The anatomy of a DQG certificate for carbonyl selenide (OCSe) with C–O at 1.4 Å, (8e, 8o)

The model geometry is linear, with these bond lengths in Å: C–O 1.15; C–Se 1.71. From there C–O is set to 1.4 Å, the pieces moving rigidly. H is the Coulomb Hamiltonian of 8 electrons in the 8 natural orbitals of a ¹A₁ CASSCF/cc-pVDZ solution, with 20 inner orbitals (11 a₁, 1 a₂, 4 b₁, 4 b₂) kept full. This finite model is defined by its integrals in double precision, and its lower bounds say nothing about the continuum.

Orbitals (C2v labels; main atomic weights):
1 (a₁): σ(C–Se); C 2s 42%, Se 4p 40%
2 (a₁): σ(C–O); O 2p 60%, C 2p 27%
3 (b₁), 4 (b₂): π(C–O); O 2p 79%, C 2p 19%
5 (b₁), 6 (b₂): π*(C–O, C–Se); C 2p 55%, O 2p 19%, non-valence 12%
7 (a₁): σ*(C–O); O 2p 33%, C 2s 28%, C 2p 23%
8 (a₁): σ*(C–Se); Se 4p 48%, C 2p 22%

The determinant Φ with occupations |22220000⟩ lies at −2512.4537 hartree. E is H's lowest singlet eigenvalue, in millihartree (mEh) from there, and −E will be called the correlation energy. Which spin and symmetry blocks of the D, Q and G conditions carry the lower bound, and which squares hold its slack?

Energy bounds are rounded outwards (lower ones down, upper ones up). The gaps and percentages that follow come from the printed numbers, except the channels' shares in Φ and Ψ, which are rounded to add up to 100%.

⟨H⟩ is linear in the one- and two-electron density matrices (the moments), so its minimum under conditions that every state obeys is a lower bound, here certified in interval arithmetic. The minimizing moments are called the optimum. With annihilators a, occupations n = a†a and their total N, ⟨B†B⟩ ≥ 0 for any linear combination B of monomials aa (D), a†a† (Q) or a†a (G). For aaa (T1) or a†aa (T2), the three-electron terms cancel in ⟨B†B + BB†⟩ ≥ 0. T2′ is ⟨B†B + CC†⟩ ≥ 0, where C is of type a†aa and B adds single annihilators to it. The moments are spin-invariant, and obey the sum rules ⟨X(N − 8)⟩ = ⟨XS_z⟩ = 0 for X = 1 or a†a. So the 8 electrons form 10 singlet and 18 triplet pairs, as do the 8 holes. The singlet operators are P(p,q) = (a_p↑a_q↓ + a_q↑a_p↓)/√2, P(p,p) = a_p↑a_p↓ and C(p,q) = (a†_p↑a_q↑ + a†_p↓a_q↓)/√2, and the triplets are represented by R(p,q) = a_p↑a_q↑ and M(p,q) = a†_p↑a_q↓. Each condition thus splits into a singlet and a triplet channel, which are matrices with a row for each operator.

Full CI (492 ¹A₁ functions) gives a state Ψ with the leading weights |22220000⟩ 0.914, |22111100⟩ 0.017, |21121010⟩ 0.012, |21210110⟩ 0.012, |22022000⟩ 0.012, |22200200⟩ 0.012 and occupations 1.985, 1.954, 1.940, 1.940, 0.061, 0.061, 0.046, 0.013. Ψ proves E ≤ −168.240 and is numerically exact, so a lower bound's gap to that is its own slack. DQG gives E ≥ −182.84 in 0.1 s, a gap of 14.60 mEh, or 8.7% of the correlation energy.

The multipliers found write H − L = Σ w B†B, with L the bound and w ≥ 0 in mEh, up to the sum rules and the spin average. So in Φ the squares add up to −L = 182.84 mEh. These are the largest, with the leading terms of each normalized B (all such details are uncertified).
block | terms of B that annihilate Φ | its other terms | w | ⟨B†B⟩ in Φ | product
G singlet A₁ | 0.52 C(2,7) + 0.39 C(3,5) − 0.39 C(4,6) + … | 0.37 C(1,1) + 0.16 C(5,3) − 0.16 C(6,4) − 0.15 C(3,3) − 0.15 C(4,4) + … | 1822 | 0.068 | 124
G singlet A₁ | 0.55 C(2,7) − 0.35 C(8,8) + 0.32 C(1,7) + … | −0.40 C(1,1) + 0.22 C(2,2) + 0.09 C(3,3) + 0.09 C(4,4) + 0.08 C(5,3) + … | 593 | 0.017 | 10.1
G triplet A₁ | 0.52 M(2,7) − 0.51 M(1,8) + 0.41 M(3,5) + … | −0.08 M(7,2) − 0.07 M(5,3) + 0.07 M(6,4) + 0.04 M(8,1) + … | 502 | 0.016 | 8.03
G triplet A₁ | 0.71 M(1,8) + 0.48 M(1,1) + 0.24 M(2,7) + … | −0.06 M(8,1) − 0.05 M(5,3) + 0.05 M(6,4) + 0.03 M(8,2) − 0.02 M(7,2) + … | 705 | 0.010 | 7.05
That is 82% of the sum.

In Ψ they add up to the gap, and the bound would be exact if every B annihilated Ψ. These are the largest there.
block | terms of B that annihilate Φ | its other terms | w | ⟨B†B⟩ in Ψ | product
G singlet A₁ | 0.52 C(2,7) + 0.39 C(3,5) − 0.39 C(4,6) + … | 0.37 C(1,1) + 0.16 C(5,3) − 0.16 C(6,4) − 0.15 C(3,3) − 0.15 C(4,4) + … | 1822 | 0.0013 | 2.37
G singlet A₁ | 0.55 C(2,7) − 0.35 C(8,8) + 0.32 C(1,7) + … | −0.40 C(1,1) + 0.22 C(2,2) + 0.09 C(3,3) + 0.09 C(4,4) + 0.08 C(5,3) + … | 593 | 0.0018 | 1.07
G singlet B₁ | 0.72 C(2,5) + 0.63 C(3,7) + 0.24 C(1,5) + … | 0.06 C(5,1) + 0.02 C(7,3) + 0.01 C(8,3) + … | 343 | 0.0029 | 0.995
G singlet B₂ | 0.72 C(2,6) − 0.63 C(4,7) + 0.24 C(1,6) + … | 0.06 C(6,1) − 0.02 C(7,4) − 0.01 C(8,4) + … | 343 | 0.0029 | 0.995
That is 37% of the sum.

Each channel's share of those two sums, over all its squares before rounding, and the bound without it:
channel | rows | in Φ | in Ψ | E ≥ without it | factor on the gap
D singlet | 36 | 4% | 6% | −187.83 | ×1.34
D triplet | 28 | < 1% | 1% | −183.23 | ×1.03
Q singlet | 36 | 5% | 9% | −190.1 | ×1.50
Q triplet | 28 | < 1% | 4% | −183.47 | ×1.04
G singlet | 64 | 80% | 62% | −1137 | ×66.4
G triplet | 64 | 11% | 18% | −192.9 | ×1.69

Without the G singlet, the optimum violates G, for example on orbitals 2 [σ(C–O)], 3, 4 [π(C–O)], 5, 6 [π*(C–O, C–Se)] and 7 [σ*(C–O)]. Take B₁ = a†₇↓a₂↓, B₂ = a†₅↑a₃↑ and B₃ = a†₄↑a₆↑.
rounded mean of | Ψ | optimum
B₁†B₁ = n₂↓(1−n₇↓) = n₂↓ − n₂↓n₇↓ | 0.974 | 0.804
B₂†B₂ = n₃↑(1−n₅↑) = n₃↑ − n₃↑n₅↑ | 0.968 | 0.781
B₃†B₃ = (1−n₄↑)n₆↑ = n₆↑ − n₄↑n₆↑ | 0.028 | 0.177
B₁†B₂ = a†₂↓a₇↓a†₅↑a₃↑ = −a†₂↓a†₅↑a₇↓a₃↑ | 0.015 | −0.003
B₁†B₃ = a†₂↓a₇↓a†₄↑a₆↑ = −a†₂↓a†₄↑a₇↓a₆↑ | 0.066 | 0.377
B₂†B₃ = a†₃↑a₅↑a†₄↑a₆↑ = a†₃↑a†₄↑a₆↑a₅↑ | 0.053 | 0.372
For B = B₁ + B₂ − 2B₃, the last column gives ⟨B†B⟩ = 0.804 + 0.781 + 4×0.177 − 2×0.003 − 4×0.377 − 4×0.372 = −0.709, against 1.608 in Ψ.

Without the G triplet, the optimum violates G, for example on orbital 1 [σ(C–Se)]. For B = a†₁↑a₁↓, B†B = (1−n₁↑)n₁↓ = n₁↓ − n₁↑n₁↓ has the mean 0.002 in Ψ, but −0.005 in that optimum.

Without the Q singlet, the optimum violates Q, for example on orbitals 4 [π(C–O)] and 6 [π*(C–O, C–Se)]. Take B₁ = a†₆↑a†₆↓ and B₂ = a†₄↑a†₄↓.
rounded mean of | Ψ | optimum
B₁†B₁ = (1−n₆↑)(1−n₆↓) = 1 − n₆↑ − n₆↓ + n₆↑n₆↓ | 0.954 | 0.954
B₂†B₂ = (1−n₄↑)(1−n₄↓) = 1 − n₄↑ − n₄↓ + n₄↑n₄↓ | 0.014 | 0.009
B₁†B₂ = a₆↓a₆↑a†₄↑a†₄↓ = a†₄↑a†₄↓a₆↓a₆↑ | −0.110 | −0.126
In the last column the cross term's size exceeds the Cauchy–Schwarz limit √(0.954×0.009) = 0.093. For B = B₁ + 6B₂, ⟨B†B⟩ = 0.954 + 36×0.009 − 12×0.126 = −0.234, against 0.138 in Ψ.

Without the D singlet, the optimum violates D, for example on orbitals 3 [π(C–O)], 5 [π*(C–O, C–Se)] and 8 [σ*(C–Se)]. Take B₁ = a₃↓a₃↑, B₂ = a₅↓a₅↑ and B₃ = a₈↓a₈↑.
rounded mean of | Ψ | optimum
B₁†B₁ = n₃↑n₃↓ | 0.954 | 0.951
B₂†B₂ = n₅↑n₅↓ | 0.015 | 0.016
B₃†B₃ = n₈↑n₈↓ | 0.006 | 0.009
B₁†B₂ = a†₃↑a†₃↓a₅↓a₅↑ | −0.110 | −0.128
B₁†B₃ = a†₃↑a†₃↓a₈↓a₈↑ | −0.001 | −0.006
B₂†B₃ = a†₅↑a†₅↓a₈↓a₈↑ | 0.001 | −0.010
For B = B₁ + 5B₂ + 3B₃, the last column gives ⟨B†B⟩ = 0.951 + 25×0.016 + 9×0.009 − 10×0.128 − 6×0.006 − 30×0.010 = −0.184, against 0.307 in Ψ.

Without the Q triplet, the optimum violates Q, for example on orbitals 3, 4 [π(C–O)] and 5, 6 [π*(C–O, C–Se)]. Take B₁ = a†₅↑a†₆↑ and B₂ = a†₃↑a†₄↑.
rounded mean of | Ψ | optimum
B₁†B₁ = (1−n₅↑)(1−n₆↑) = 1 − n₅↑ − n₆↑ + n₅↑n₆↑ | 0.9434 | 0.9367
B₂†B₂ = (1−n₃↑)(1−n₄↑) = 1 − n₃↑ − n₄↑ + n₃↑n₄↑ | 0.0044 | 0.0006
B₁†B₂ = a₆↑a₅↑a†₃↑a†₄↑ = a†₃↑a†₄↑a₆↑a₅↑ | 0.0528 | 0.0527
In the last column the cross term's size exceeds the Cauchy–Schwarz limit √(0.9367×0.0006) = 0.0237. For B = B₁ − 12B₂, ⟨B†B⟩ = 0.9367 + 144×0.0006 − 24×0.0527 = −0.2417, against 0.3098 in Ψ.

Dropping a single symmetry block of G gives these lower bounds, and factors on the gap.
symmetry | rows | singlet | triplet
A₁ | 24 | −1136 (×66.3) | −192.4 (×1.65)
A₂ | 8 | −187.42 (×1.31) | −183.06 (×1.02)
B₁ | 16 | −191.8 (×1.61) | −182.94 (×1.01)
B₂ | 16 | −191.8 (×1.61) | −182.94 (×1.01)

Adding three-index channels to DQG, one at a time:
added | rows | E ≥ | gap closed | seconds
T1 doublet | 168 | −175.31 | 52% | 0.2
T1 quartet | 56 | −180.82 | 14% | 0.1
T2′ doublet | 520 | −169.508 | 91% | 1.0
T2′ quartet | 224 | −175.58 | 50% | 0.2
all four | 968 | −169.507 | 91% | 1.6